20 strictly correlated electrons in a power-law dot

In the continuous plane, 20 electrons have a density ρ ∝ (1 + r²/4)⁻⁴. Pairs at distance d repel with w = 1/d. V is the least mean repulsion of any plan, a joint distribution of the 20 positions with density ρ.

Bounds on V and on integrals are rounded outwards (lower ones down, upper ones up), and percentages come from the printed numbers unless stated otherwise. The tangent's constant term is rounded down.

For a closed-form bound, project each position stereographically to a unit vector X in three dimensions, with r = 0.81 on the equator. Then 1/d = cc′/|X − X′| for c² = 1.62/(0.6561 + r²). By its tangent in |X − X′|² near 1.45², 1/|X − X′| is at least 0.7064 + 0.328 X·X′. The pair sums are squares of Σc and ΣcX less self-terms, and a mean square is at least the squared mean. With ∫ρc ≥ 19.61, ∫ρc² ≤ 21.28 and |∫ρcX| ≥ 0.48, this gives V ≥ ½[0.7064(19.61² − 21.28) + 0.328(0.48² − 21.28)] ≥ 124.

Upper bounds. The mean number N(r) within r is 1, 2, … at r = 0.263, 0.378, 0.472, 0.556, 0.634, 0.711, 0.786, 0.862, 0.939, 1.02, 1.10, 1.20, 1.29, 1.41, 1.53, 1.69, 1.88, 2.15, 2.62. Cut ρ into 2000 thin annuli of equal weight, deal them into 100 equally likely configurations, optimize each one's angles and rotate it at random. Placing electrons at N(r) = t, 1 + t, 2 + t, … for 0 < t < 1 gives V ≤ 145.061, the zigzag t, 2 − t, 2 + t, 4 − t, 4 + t, … gives 144.879, and annealing the deal gives 144.753 (12 s).

Lower bounds. Suppose w ≥ g = u(r) + u(r′) + Σ_{l≤L} K_l(r, r′) cos lθ at all radii and mutual angles θ, where each kernel K_l is positive semidefinite. Summed over all pairs and self-pairs, its term is a sum of squared multipole moments, which average at least those of ρ (zero for l > 0). So V ≥ 19∫ρu + ½∬ρρK₀ − ½Σ∫ρK_l(r, r). A semidefinite program finds g in 20 radial splines, and interval arithmetic checks it everywhere, lowering it slightly where needed. Gaps to the best plan are relative to its repulsion:
L | unknowns | V ≥ | gap | time | g at r = r′ = 1
0 | 210 | 99.770 | 31% | 6 s | 0.500
1 | 420 | 127.298 | 12% | 11 s | 0.705 + 0.309 cos θ
2 | 630 | 137.498 | 5.0% | 12 s | 0.827 + 0.485 cos θ + 0.158 cos 2θ
3 | 840 | 141.773 | 2.1% | 18 s | 0.907 + 0.602 cos θ + 0.253 cos 2θ + 0.085 cos 3θ
4 | 1050 | 143.584 | 0.81% | 18 s | 0.961 + 0.687 cos θ + 0.319 cos 2θ + 0.139 cos 3θ + 0.046 cos 4θ
6 | 1470 | 144.533 | 0.15% | 33 s | 1.024 + 0.792 cos θ + 0.406 cos 2θ + 0.210 cos 3θ + 0.100 cos 4θ + 0.040 cos 5θ + 0.012 cos 6θ
8 | 1890 | 144.592 | 0.11% | 47 s | 1.035 + 0.810 cos θ + 0.422 cos 2θ + 0.223 cos 3θ + 0.112 cos 4θ + 0.050 cos 5θ + 0.018 cos 6θ + 0.004 cos 7θ
12 | 2730 | 144.597 | 0.11% | 82 s | 1.035 + 0.810 cos θ + 0.421 cos 2θ + 0.222 cos 3θ + 0.111 cos 4θ + 0.049 cos 5θ + 0.018 cos 6θ + 0.004 cos 7θ + 0.001 cos 10θ + 0.001 cos 11θ
Terms of g under 0.0005 in size are left out.

So 144.597 ≤ V ≤ 144.753. What follows is uncertified. In the best plan, multipole fluctuations account for 5% of the unrounded gap (l = 1), 5% (l = 2), 4% (l = 3), 6% (l = 4) and 3% (l = 5). The rest is any other l, w − g on the plan's pairs, and discretization.

The bound's derivative approximates the Kantorovich potential v = δV/δρ; a trap −v would balance the repulsion. The last three columns are averages over the best plan, for an electron at r and for the count within r:
r | N(r) | ρ | v − v(3.8) | r² × outward force | distance to nearest neighbour | count's variance
0.12 | 0.21 | 4.7 | 17.8 | 0.03 | 0.47 | 0.2
0.2 | 0.59 | 4.6 | 17.5 | 0.15 | 0.47 | 0.2
0.44 | 2.64 | 4.0 | 16.2 | 1.41 | 0.49 | 0.4
0.62 | 4.81 | 3.3 | 14.7 | 3.37 | 0.53 | 0.5
0.78 | 6.92 | 2.7 | 13.3 | 5.71 | 0.54 | 0.4
0.94 | 9.01 | 2.1 | 11.8 | 8.17 | 0.61 | 0.7
1.1 | 10.95 | 1.7 | 10.4 | 10.55 | 0.65 | 0.5
1.3 | 13.05 | 1.2 | 8.69 | 13.17 | 0.74 | 0.7
1.6 | 15.47 | 0.66 | 6.59 | 15.93 | 0.90 | 0.4
2 | 17.50 | 0.30 | 4.46 | 17.88 | 1.1 | 0.3
3 | 19.42 | 0.043 | 1.35 | 19.19 | 1.8 | 0.2
3.8 | 19.80 | 0.011 | 0 | 19.15 | 2.5 | 0.2

How closely the rounded series for g follow w at r = r′ = 1 (rounded and not yet lowered, they can slightly exceed it):
θ | w | L = 1 | L = 2 | L = 4 | L = 12
15° | 3.831 | 1.003 | 1.432 | 2.022 | 2.404
30° | 1.932 | 0.973 | 1.326 | 1.692 | 1.829
45° | 1.307 | 0.923 | 1.170 | 1.302 | 1.307
60° | 1.000 | 0.860 | 0.991 | 0.983 | 0.997
75° | 0.821 | 0.785 | 0.816 | 0.787 | 0.823
90° | 0.707 | 0.705 | 0.669 | 0.688 | 0.706
105° | 0.630 | 0.625 | 0.565 | 0.628 | 0.631
120° | 0.577 | 0.551 | 0.506 | 0.574 | 0.577
150° | 0.518 | 0.437 | 0.486 | 0.503 | 0.516
180° | 0.500 | 0.396 | 0.500 | 0.500 | 0.500

Each program's dual is a relaxed pair distribution. In any plan 20 + 2⟨Σ_{i<j} cos lθ⟩ is a mean square, but these distributions need to keep it nonnegative only for l ≤ L:
l | L = 1 | L = 2 | L = 4 | L = 12 | plan
1 | 0.3 | 0.1 | 0.3 | 0.4 | 0.3
2 | −350 | 1.3 | 0.6 | 0.7 | 1.1
3 | 75 | −333 | 4 | 1.4 | 2.6
4 | 371 | 93 | 2.3 | 7 | 4
5 | −68 | 46 | −240 | 1.3 | 4
6 | −300 | 325 | 127 | 19 | 24